A quantum Hall bilayer at total filling 2/3 of the n = 3 Landau level, with Yukawa repulsion

Spin-polarized electrons, half in each of two infinite planes, are confined to the n = 3 Landau level, at total filling ν = 2/3, with no tunnelling. Lengths are in magnetic lengths ℓ, and energies in e²/ℓ. The pair potential is v(r) = exp(−1.5r)/r, with transform v̂(k) = 2π/√(k² + 2.25). The level's form factor is F = 1 − (3/2)x + (3/8)x² − (1/48)x³, with x = k². Between the layers it is v_o = v(√(r² + d²)), for separations d = 0.3, 0.8 and 2. We bound ε, the least interaction energy per particle less the uniform mean field, in this projected model.

Bounds are rounded outwards: lower ones and their terms down, and upper ones (the trial states' energies) up. Gaps and percentages come from the printed numbers.

A particle has on average aₘ ≥ 0 partners of relative angular momentum m in its own layer, and bₘ ≥ 0 in the other. The guiding centres Rⱼ have three nonnegative structure factors s = ⟨|Σⱼσⱼ exp(ik·Rⱼ)|²⟩/N, averaged over angles. In s₊, σ = 1 and the mean density's peak is removed; in s₋, σ = ±1 by layer; and in sₓ, σ flips the layer. With [f] = ∫s f exp(−x/2) dx, x = k² and Laguerre's Lₘ(x),

aₘ = 2/3 − 2(−1)ᵐ + ([Lₘ]₊ + [Lₘ]₋)/2, bₘ = 2/3 + ([Lₘ]₊ − [Lₘ]₋)/2, [Lₘ]ₓ = (−1)ᵐ(2 − bₘ).

The last relation holds because swapping a pair's labels is, by the statistics, swapping its positions. Likewise aₘ = 0 for even m. With U_± = F²(v̂ ± v̂_o)/(8π), ε = ε₀ + ([U₊]₊ + [U₋]₋)/2, where ε₀ = −½∫(U₊ + U₋) exp(−x/2) dx = −0.15768, rounded down. Since s ≥ 0, any W ≤ U has [W] ≤ [U], and any Y ≥ 0 has [Y] ≥ 0. A certificate is a W whose moment the constraints bound from below. Interval arithmetic proves each inequality for all x > 0.

d = 0.3.
W₊ = 0.02255L₀ + 0.0139L₂ − 0.00005L₃ + 0.0123L₄ + 0.00115L₅ + 0.02135L₆ + 0.0024L₇ = 0.0736 − 0.2275x + 0.4697x²/2 − 0.57165x³/6 + 0.4223x⁴/24 − 0.17965x⁵/120 + 0.03815x⁶/720 − 0.0024x⁷/5040 ≤ U₊
W₋ = 0.01445L₀ + 0.0087L₂ + 0.00005L₃ + 0.0079L₄ + 0.00115L₅ + 0.01355L₆ + 0.0011L₇ = 0.0469 − 0.1439x + 0.2941x²/2 − 0.35265x³/6 + 0.2554x⁴/24 − 0.10555x⁵/120 + 0.02125x⁶/720 − 0.0011x⁷/5040 ≤ U₋
Y = 0.0002L₀ + 0.0001L₂ − 0.0001L₃ = 0.0002 + 0.0001x − 0.0002x²/2 + 0.0001x³/6 ≥ 0

x | 0.5 | 0.8 | 0.9 | 2.5 | 4.7 | 5.7 | 6 | 10.7
U₊ | 0.02821 | 0.00020 | 0.00084 | 0.09337 | 0.00069 | 0.07622 | 0.1238 | 0.5193
W₊ | 0.00771 | −0.00015 | 0.00031 | 0.03777 | 0.00019 | 0.05334 | 0.08550 | 0.3544
U₋ | 0.00688 | 0.00005 | 0.00022 | 0.02948 | 0.00026 | 0.03044 | 0.05027 | 0.2559
W₋ | 0.00500 | −0.00012 | 0.00013 | 0.02472 | −0.00070 | 0.03012 | 0.04976 | 0.2532
Y | 0.00023 | 0.00022 | 0.00022 | 0.00009 | 0.00019 | 0.00061 | 0.00080 | 0.01024

So [W₊]₊ + [W₋]₋ − [Y]ₓ = 0.217 − 0.1472ν + 0.0083b₀ + 0.0053b₂ + 0.0044b₄ + 0.0023a₅ + 0.0078b₆ + 0.0035a₇ + 0.0013b₇, and ε ≥ −0.15768 + 0.05943 = −0.09825.

d = 0.8.
W₊ = 0.0213L₀ + 0.0134L₂ + 0.0107L₄ + 0.0025L₅ + 0.01915L₆ + 0.00245L₇ = 0.0695 − 0.21415x + 0.4413x²/2 − 0.53655x³/6 + 0.3962x⁴/24 − 0.16885x⁵/120 + 0.0363x⁶/720 − 0.00245x⁷/5040 ≤ U₊
W₋ = 0.0206L₀ + 0.0126L₂ + 0.0104L₄ + 0.0025L₅ + 0.01855L₆ + 0.00245L₇ = 0.0671 − 0.20775x + 0.4297x²/2 − 0.52335x³/6 + 0.3869x⁴/24 − 0.16525x⁵/120 + 0.0357x⁶/720 − 0.00245x⁷/5040 ≤ U₋
Y = 0.0001L₀ ≥ 0

x | 0.5 | 0.8 | 0.9 | 2.4 | 4.9 | 5.3 | 6.3 | 10.9
U₊ | 0.02220 | 0.00015 | 0.00066 | 0.07239 | 0.00430 | 0.02350 | 0.1405 | 0.3597
W₊ | 0.00740 | −0.00008 | 0.00033 | 0.03535 | 0.00414 | 0.02110 | 0.1194 | 0.3416
U₋ | 0.01289 | 0.00009 | 0.00040 | 0.05050 | 0.00339 | 0.01880 | 0.1158 | 0.3222
W₋ | 0.00700 | −0.00009 | 0.00036 | 0.03469 | 0.00249 | 0.01846 | 0.1124 | 0.3173
Y | 0.00010 | 0.00010 | 0.00010 | 0.00010 | 0.00010 | 0.00010 | 0.00010 | 0.00010

So [W₊]₊ + [W₋]₋ − [Y]ₓ = 0.2334 − 0.139ν + 0.0008b₀ + 0.0008b₂ + 0.0003b₄ + 0.005a₅ + 0.0006b₆ + 0.0049a₇, and ε ≥ −0.15768 + 0.07036 = −0.08732.

d = 2.
W₊ = 0.02135L₀ + 0.01335L₂ + 0.0106L₄ + 0.00275L₅ + 0.01915L₆ + 0.00265L₇ = 0.06985 − 0.2163x + 0.44735x²/2 − 0.54565x³/6 + 0.40435x⁴/24 − 0.1733x⁵/120 + 0.0377x⁶/720 − 0.00265x⁷/5040 ≤ U₊
W₋ = 0.02145L₀ + 0.01335L₂ + 0.0106L₄ + 0.00275L₅ + 0.01915L₆ + 0.00265L₇ = 0.06995 − 0.2163x + 0.44735x²/2 − 0.54565x³/6 + 0.40435x⁴/24 − 0.1733x⁵/120 + 0.0377x⁶/720 − 0.00265x⁷/5040 ≤ U₋
Y = 0.0001L₀ ≥ 0

x | 0.5 | 0.9 | 1.7 | 5.1 | 6.9 | 11 | 11.1 | 15
U₊ | 0.01818 | 0.00055 | 0.04143 | 0.01072 | 0.2282 | 0.3165 | 0.2910 | 3.330
W₊ | 0.00726 | 0.00029 | 0.02322 | 0.01039 | 0.2127 | 0.3124 | 0.2867 | 3.075
U₋ | 0.01691 | 0.00052 | 0.03991 | 0.01062 | 0.2272 | 0.3160 | 0.2906 | 3.329
W₋ | 0.00736 | 0.00039 | 0.02332 | 0.01049 | 0.2128 | 0.3125 | 0.2868 | 3.075
Y | 0.00010 | 0.00010 | 0.00010 | 0.00010 | 0.00010 | 0.00010 | 0.00010 | 0.00010

So [W₊]₊ + [W₋]₋ − [Y]ₓ = 0.2362 − 0.1397ν + 0.0055a₅ + 0.0053a₇, and ε ≥ −0.15768 + 0.07153 = −0.08615.

Upper bounds come from Hartree–Fock states. In a coherent one every electron is in the layers' even superposition, and in a staggered one each layer has its own shifted copy of the pattern. Eight crystals that converged poorly are left out.

State | d = 0.3 | d = 0.8 | d = 2
coherent uniform occupation | −0.0746 | −0.0593 | −0.0532
coherent stripes | −0.0824 (period 7) | −0.0655 (period 7) | −0.0579 (period 7)
coherent triangular Wigner crystal | −0.0749 (of holes) | – | −0.0534 (of holes)
coherent triangular crystal of 2-particle bubbles | −0.0800 (of holes) | −0.0636 (of holes) | −0.0564 (of holes)
coherent triangular crystal of 3-particle bubbles | −0.0834 (of holes) | −0.0662 (of holes) | −0.0584 (of holes)
coherent triangular crystal of 4-particle bubbles | −0.0827 (of holes) | −0.0656 (of holes) | −0.0580 (of holes)
coherent triangular crystal of 5-particle bubbles | −0.0801 (of holes) | −0.0636 (of holes) | −0.0565 (of holes)
staggered stripes | −0.0761 (period 13.7) | −0.0697 (period 7) | −0.0699 (period 7.1)
staggered square Wigner crystal | −0.0643 | – | –
staggered square crystal of 2-particle bubbles | – | – | −0.0657

Optimized lower bounds follow, first from the pair constraints up to a given m, and last with one group of them left out.

Constraints | d = 0.3 | d = 0.8 | d = 2 | Time
s ≥ 0 alone | −0.1577 | −0.1577 | −0.1577 | –
m ≤ 1 | −0.1577 | −0.1577 | −0.1577 | 0.08 s
m ≤ 3 | −0.1577 | −0.1577 | −0.1577 | 0.08 s
m ≤ 5 | −0.1577 | −0.1577 | −0.1577 | 0.09 s
m ≤ 7 | −0.0975 | −0.0869 | −0.0857 | 0.3 s
m ≤ 11 | −0.0973 | −0.0862 | −0.0845 | 0.4 s
m ≤ 15 | −0.0972 | −0.0862 | −0.0844 | 0.5 s
m ≤ 19 | −0.0971 | −0.0862 | −0.0844 | 0.8 s
m ≤ 19 without the statistics' zeros | −0.0972 | −0.0862 | −0.0846 | –
m ≤ 18 without aₘ ≥ 0 | −0.0986 | −0.0916 | −0.0912 | –
m ≤ 19 without bₘ ≥ 0 | −0.1037 | −0.0868 | −0.0844 | –
m ≤ 19 without sₓ ≥ 0 | −0.0972 | −0.0862 | −0.0844 | –

With gaps relative to the best trial energy:
At d = 0.3, −0.0971 ≤ ε ≤ −0.0834 (16%).
At d = 0.8, −0.0862 ≤ ε ≤ −0.0697 (24%).
At d = 2, −0.0844 ≤ ε ≤ −0.0699 (21%).

The first amplitudes at the relaxations' optima are uncertified, and 0 means under 0.0005.

m | 0 | 1 | 2 | 3 | 4 | 5 | 6 | 7
pseudopotential Vₘ in a layer | 0.0911 | 0.0196 | 0.0459 | 0.0205 | 0.0429 | 0.0250 | 0.0546 | 0.0168
d = 0.3, Vₘ across | 0.0546 | 0.0172 | 0.0258 | 0.0173 | 0.0237 | 0.0199 | 0.0252 | 0.0133
d = 0.3, aₘ | 0 | 2.01 | 0 | 0.06 | 0 | 0 | 0 | 0
d = 0.3, bₘ | 0 | 0.62 | 0 | 2.74 | 0 | 1.79 | 0 | 0
d = 0.8, Vₘ across | 0.0237 | 0.0105 | 0.0111 | 0.00949 | 0.0101 | 0.00960 | 0.00906 | 0.00639
d = 0.8, aₘ | 0 | 1.91 | 0 | 0 | 0 | 0 | 0 | 0
d = 0.8, bₘ | 0 | 0.89 | 0 | 2.41 | 0 | 2.08 | 0 | 0.03
d = 2, Vₘ across | 0.00334 | 0.00212 | 0.00182 | 0.00165 | 0.00154 | 0.00140 | 0.00120 | 0.000965
d = 2, aₘ | 0 | 1.92 | 0 | 0 | 0 | 0 | 0 | 0
d = 2, bₘ | 0 | 1.26 | 0 | 1.23 | 0.47 | 2.22 | 0.80 | 0